Bazley's bounds for two particles on a sphere, with Rydberg-dressed repulsion

Two spin-½ fermions on the surface of a sphere in ℝ³ have H = −½(∇₁² + ∇₂²) + V, with V = 50/(1 + r⁶) along the chord r, for unit radius. E is the lowest level of symmetry ³D°, whose states are functions of r times (x₁y₂ − x₂y₁)(z₁ + z₂) + (x₁z₂ − x₂z₁)(y₁ + y₂).

Bounds are rounded outwards (lower ones down, upper ones up). Gaps come from the printed numbers.

Write the state as f(r) times the free state with orbital momenta 1 and 2. On f, H = 4 + K + V, and means ⟨…⟩ have the weight r³(4 − r²)² on [0, 2]. Here Krᵏ = ¼k(k + 8) rᵏ − k(k + 2) rᵏ⁻², so Kr² = −8 + 5r². ⟨Krᵏ⟩ = 0 gives ⟨r²⟩ = 8/5, ⟨r⁴⟩ = 16/5, ⟨r⁶⟩ = 256/35, ⟨r⁸⟩ = 128/7 and ⟨r¹⁰⟩ = 1024/21.

K has eigenfunctions f₀ = 1 and f₁ = 1 − (5/8)r², at 0 and 5, and ⟨f₁²⟩ = ⟨1 − (5/4)r² + (25/64)r⁴⟩ = 1 − 2 + 5/4 = 1/4. If P projects on the first n, Schwarz's inequality gives Bazley's V ≥ P(PV⁻¹P)⁻¹P. K plus this smaller operator is an n × n matrix with all other levels untouched, so its levels are lower bounds. V⁻¹ = (1 + r⁶)/50 needs
⟨f₀|1 + r⁶|f₀⟩ = ⟨1 + r⁶⟩ = 1 + 256/35 = 291/35
⟨f₀|1 + r⁶|f₁⟩ = ⟨1 − (5/8)r² + r⁶ − (5/8)r⁸⟩ = 1 − 1 + 256/35 − 80/7 = −144/35
⟨f₁|1 + r⁶|f₁⟩ = ⟨1 − (5/4)r² + (25/64)r⁴ + r⁶ − (5/4)r⁸ + (25/64)r¹⁰⟩ = 1577/420.
Normalized, V⁻¹ ≈ [[0.1663, −0.1646], [−0.1646, 0.3004]], which is inverted before rounding.
n = 1 gives the level 50/(291/35) ≈ 6.014, but f₁ stays at 5, so only E − 4 ≥ 5.
For n = 2, inverting and adding K gives [[13.1370, 7.1974], [7.1974, 12.2724]], with lowest eigenvalue 12.7047 − √(0.4323² + 7.1974²) ≈ 5.494 < 12, so E − 4 ≥ 5.494.

Rayleigh–Ritz in the same functions gives upper bounds. Here are the bounds on E − 4, with gaps relative to V's shift of this level, about 5.88.
n | lower | upper | gap
1 | 5.000 | 16.531 | 196%
2 | 5.494 | 6.549 | 18%
4 | 5.8756 | 5.8821 | 0.11%
8 | 5.879256 | 5.879329 | 0.0012%
16 | 5.879314898 | 5.879314910 | 2.0×10⁻⁷%
32 | 5.87931490869 | 5.87931490870 | 1.7×10⁻¹⁰%
Altogether 9.87931490869 ≤ E ≤ 9.87931490870.